A static Holstein distortion of the Hubbard model on the two-leg ladder at n = 1

Spin-½ electrons move on an infinite one-dimensional lattice with sites A, B, C and D in each cell. Each cell's bonds, with the far end's cell offset in brackets, are of two types:
  α (legs): A–C, B–D, C–A(1), D–B(1)
  β (rungs): A–B, C–D
Each site has three bonds.

  H = −Σ_bonds t T_ij + Σ_sites (U/2) q_i²,

with T_ij = Σ_σ (c†_iσ c_jσ + h.c.) and q_i = n_i − 1. Here t = 1 and U = 2. There is n = 1 electron per site, and e is the ground-state energy per site. A static distortion adds u n_i to H on A and B, and subtracts it on C and D, at an elastic cost Ku² per site, with |u| ≤ 4. For which K does the minimum of Φ = e(u) + Ku² provably lie at u ≠ 0, and where?

Bounds on e, Φ and |u| are rounded outwards (lower ones down, upper ones up), and the limits on K down. Gaps come from the printed numbers.

Lower bounds come from Anderson's argument. In a symmetry-averaged state equivalent terms have equal means, so one cell of H − μ Σ q_i has the same mean as any cluster operator h with the same total coefficient for each type of term. That mean is at least the lowest level of h over all particle numbers. All sites are equivalent. At u ≠ 0 only the symmetries that keep the distortion count, so some types split. The coefficients are optimized on the sites A0 B0 C0 D0, and then on A0 B0 C0 D0 A1 B1 C1 D1, there with T_ij and S_i·S_j allowed on further pairs (S_i the spin at i), in 6 s a point. Sites are named by position, so B1 is site B of cell 1. Upper bounds are from matrix-product states of bond dimension up to 56. The gap between the two is given relative to the energy 0.987 that the undistorted trial state gains over uncorrelated sites, filled at random so as to minimize just the on-site terms. At u = 0 these have energy 0.

At u = 0, with sites numbered from 1 as listed, the coefficients on four sites round to
  h = −4(T_13 + T_24)/2 − 2(T_12 + T_34)/2 + 4(q_1² + q_2² + q_3² + q_4²)/4.
With 0, 1, 2, … electrons the lowest levels are about 4.00, 0.00, −3.60, −5.11, −6.265, −5.11, −3.60, 0.00, 4.00. The proved minimum gives e ≥ −6.2651/4 ≥ −1.567.

At u = 2, the coefficients on four sites, at μ = 0, round to
  h = −4(T_13 + T_24)/2 − T_12 − T_34 + 2(q_1² + q_2²)/2 + 2(q_3² + q_4²)/2 + 4(q_1 + q_2)/2 − 4(q_3 + q_4)/2.
The levels are about 4.00, −0.83, −5.07, −7.10, −8.569, −7.10, −5.07, −0.83, 4.00. The proved minimum gives e ≥ −8.5687/4 ≥ −2.143.

The table's other lower bounds, including all those on 8 sites, come from separate certificates that are not shown. Unless stated otherwise, what follows uses the better lower bound in each row.
u | lower bound, 4 sites | lower bound, 8 sites | upper bound | gap
0 | −1.567 | −1.082 | −0.987 | 9.6%
0.25 | −1.576 | −1.089 | – | –
0.5 | −1.603 | −1.112 | −1.019 | 9.4%
1 | −1.713 | −1.208 | −1.123 | 8.6%
1.5 | −1.894 | −1.389 | −1.320 | 7.0%
2 | −2.143 | −1.680 | −1.637 | 4.4%
2.5 | −2.448 | −2.038 | −2.011 | 2.7%
3 | −2.799 | −2.438 | −2.421 | 1.7%
4 | −3.595 | −3.314 | – | –

The lattice distorts if some trial state has Φ below the lower bound at u = 0:
  u = 0.5: −1.019 is too high
  u = 1: (−1.082 + 1.123)/1² proves it for K < 0.041
  u = 1.5: (−1.082 + 1.320)/1.5² proves it for K < 0.105
  u = 2: (−1.082 + 1.637)/2² proves it for K < 0.138
  u = 2.5: (−1.082 + 2.011)/2.5² proves it for K < 0.148
  u = 3: (−1.082 + 2.421)/3² proves it for K < 0.148
So u ≠ 0 for every K < 0.148. The bound from four sites would reach K < 0.094. If the trial energy at u = 0 were exact, the limit would be 0.163.

A symmetry reverses u, and e is concave in u since H is linear in it. So between grid points e lies above the chords of the lower bounds. At K = 0.12 the best trial state has Φ ≤ −2.421 + 0.12 × 3² ≤ −1.341.
range of u | slope of the chord | Φ is at least | verdict
0 to 0.25 | −0.028 | −1.084 | excluded
0.25 to 0.5 | −0.092 | −1.084 | excluded
0.5 to 1 | −0.192 | −1.093 | excluded
1 to 1.5 | −0.362 | −1.119 | excluded
1.5 to 2 | −0.582 | −1.200 | excluded
2 to 2.5 | −0.716 | −1.288 | excluded
2.5 to 3 | −0.8 | −1.358 | possible
3 to 4 | −0.876 | −1.409 | possible
Solving for the crossings, and rounding outwards, leaves 2.83 ≤ |u| ≤ 4.

At K = 0.082, u = 3 gives Φ ≤ −1.683, which leaves 2.94 ≤ |u| ≤ 4. At K = 0.2, u = 0 gives Φ ≤ −0.987, which leaves |u| ≤ 1.25. At K = 0.7, u = 0 gives Φ ≤ −0.987, which leaves |u| ≤ 0.41.